Is there a complete gap above band 1 of a hexagonal lattice with plane group p3?

An atom in the infinite continuum has H = −∇² + V with

V = 0.4 [sin x − sin y − sin(x − y)] − 0.4 [sin(2x − y) − sin(x − 2y) − sin(x + y)].

The coordinates are the phases bᵢ·r of the cell's reciprocal basis, so ∇² = ∂x² + ∂x∂y + ∂y², with energies in units of ħ²b₁²/2m. Reciprocal vectors G = (h, j) have integer entries, and |G|² = h² + hj + j². Bound Δ = min E₂(k) − max E₁(k), over the whole Brillouin zone of the primitive cell.

Bounds are rounded outwards (lower ones down, upper ones up), and squared distances are rounded up. Percentages and bounds on Δ come from the printed numbers, unless marked “before rounding” or “by slope”.

Term by term V ≥ −(0.4×3 + 0.4×3) = −2.4, and subdividing the cell proves V ≥ v = −1.17. Treated as separate oscillators (uncertified), the wells give Δ ≈ 0.53.

well at (in units of π) | per primitive cell | V | curvatures κ | quanta √(2κ) | lowest level
(0.77, 0.63) | 3 | −1.16 | 0.806, 2.14 | 1.27, 2.07 | 0.51
(4/3, 2/3) | 1 | −1.04 | 0.520, 0.520 | 1.02, 1.02 | −0.02

Symmetry and time reversal leave 1/6 of the zone, a triangle with corners Γ = (0, 0), K′ = (2/3, −1/3) and K = (1/3, 1/3), where |k|² ≤ 1/3. Plane waves up to a cutoff give upper bounds. On the rest H(k) ≥ d(G) = (|G| − |k|max)² − 1.17. If every d exceeds 0.6, subtracting Σ V|G⟩⟨G|V/(d − 0.6) over them (Schur) gives a lower matrix, whose levels below 0.6 are lower bounds at every k. Where a coarse search puts the edges, the two matrices give:

G² up to | waves | least d | E₁ at K′ | E₂ at M = (1/2, 0)
3 | 13 | (√4 − 0.577)² − 1.17 ≈ 0.9 | [−0.618, −0.162] | [−0.200, 0.218]
4 | 19 | (√7 − 0.577)² − 1.17 ≈ 3.1 | [−0.209, −0.183] | [0.168, 0.188]
13 | 55 | (√16 − 0.577)² − 1.17 ≈ 10.5 | [−0.195955, −0.195923] | [0.178021, 0.178043]

With 55 waves, the symmetry points and corners show that Δ ≤ 0.179 + 0.196 = 0.375:

k | levels for V = 0 | E₁ | E₂
Γ | 0, 1 (×6) | [−0.290, −0.289] | [0.506, 0.507]
M = (1/2, 0) | 1/4 (×2) | [−0.209, −0.208] | [0.178, 0.179]
K′ | 1/3 (×3) | [−0.196, −0.195] | [0.183, 0.184]

In between, use that H(k) − |k|² is affine in k. Cut the domain into six cells and freeze the lowest state of each centre. Its energy is at least E₁ and convex in k, so the corners prove E₁ ≤ −0.149:

corners | top Ritz value there
Γ, (1/3, −1/6), (1/6, 1/6) | −0.276, −0.229, −0.229
(1/6, 1/6), (1/3, −1/6), (1/3, 1/12) | −0.235, −0.228, −0.212
(1/6, 1/6), (1/3, 1/12), K | −0.224, −0.214, −0.149
(1/3, −1/6), (1/2, 0), (1/3, 1/12) | −0.219, −0.180, −0.216
(1/3, −1/6), K′, (1/2, 0) | −0.206, −0.158, −0.180
(1/3, 1/12), (1/2, 0), K | −0.207, −0.194, −0.161

For E₂, cut the domain afresh, and in each cell add to the lower matrix a large multiple of the projector on the centre's lowest state. That has rank one, so the least eigenvalue μ is still at most E₂. For any point c, μ − |k − c|² is concave in k, so its least value at the corners bounds the whole cell. With rounded entries this gives E₂ ≥ 0.143:

corners | μ there | c | squared distance to c | least difference
Γ, (1/3, −1/6), (1/6, 1/6) | 0.498, 0.272, 0.274 | (0.25, 0) | 0.063, 0.021, 0.021 | 0.251
(1/6, 1/6), (1/3, −1/6), (1/3, 1/12) | 0.280, 0.279, 0.207 | (1/3, 1/12) | 0.021, 0.063, 0 | 0.207
(1/6, 1/6), (1/3, 1/12), K | 0.265, 0.213, 0.158 | (0.33, 0.32) | 0.076, 0.056, 0.001 | 0.157
(1/3, −1/6), (1/2, 0), (1/3, 1/12) | 0.276, 0.153, 0.214 | (1/2, 0) | 0.084, 0, 0.021 | 0.153
(1/3, −1/6), K′, (1/2, 0) | 0.256, 0.162, 0.168 | (0.59, −0.18) | 0.063, 0.018, 0.025 | 0.143
(1/3, 1/12), (1/2, 0), K | 0.202, 0.173, 0.166 | (0.41, 0.18) | 0.023, 0.025, 0.018 | 0.148

Conversely, E₁ ≥ −0.195955 at K and E₂ ≤ 0.178043 at M = (1/2, 0), so Δ ≤ 0.373998. The slack is the distance to that, as a share of its size. Now bisect the worst cell repeatedly, each half keeping its parent's bound if that is better. Here the corner values and distances aren't rounded. For comparison, the last column uses only that √(E + 1.17) has slope at most 1 in k, with at least as many cells.

cells | max E₁ ≤ | min E₂ ≥ | Δ ≥ | slack | time | Δ ≥, by slope
1 + 1 | −0.081 | 0.038 | 0.119 | 68% | 6 ms | −0.963
6 + 6 | −0.149 | 0.144 | 0.293 | 22% | 44 ms | −0.354
24 + 24 | −0.1931 | 0.1747 | 0.3678 | 1.7% | 0.2 s | 0.015
100 + 100 | −0.195923 | 0.178021 | 0.373944 | 0.014% | 0.7 s | 0.208

So 0.373944 ≤ Δ ≤ 0.373998, and the gap is complete. Before rounding, the cutoff's uncertainty in the two levels behind the upper bound makes up nearly all of this interval. Discarding the cells whose bounds rule them out puts the maximum within 0.073 of K and the minimum within 0.019 of M = (1/2, 0), up to symmetry, so the gap is indirect. The oscillator estimate is about 1.4 times the gap.

The same proof at other depths gives:

V scaled by | max E₁ | min E₂ | Δ
0.25 | [0.231, 0.233] | [0.278, 0.280] | [0.045, 0.049]
0.5 | [0.105, 0.106] | [0.272, 0.274] | [0.166, 0.169]
0.75 | [−0.039, −0.038] | [0.236, 0.238] | [0.274, 0.277]
1 | [−0.195955, −0.195923] | [0.178021, 0.178043] | [0.373944, 0.373998]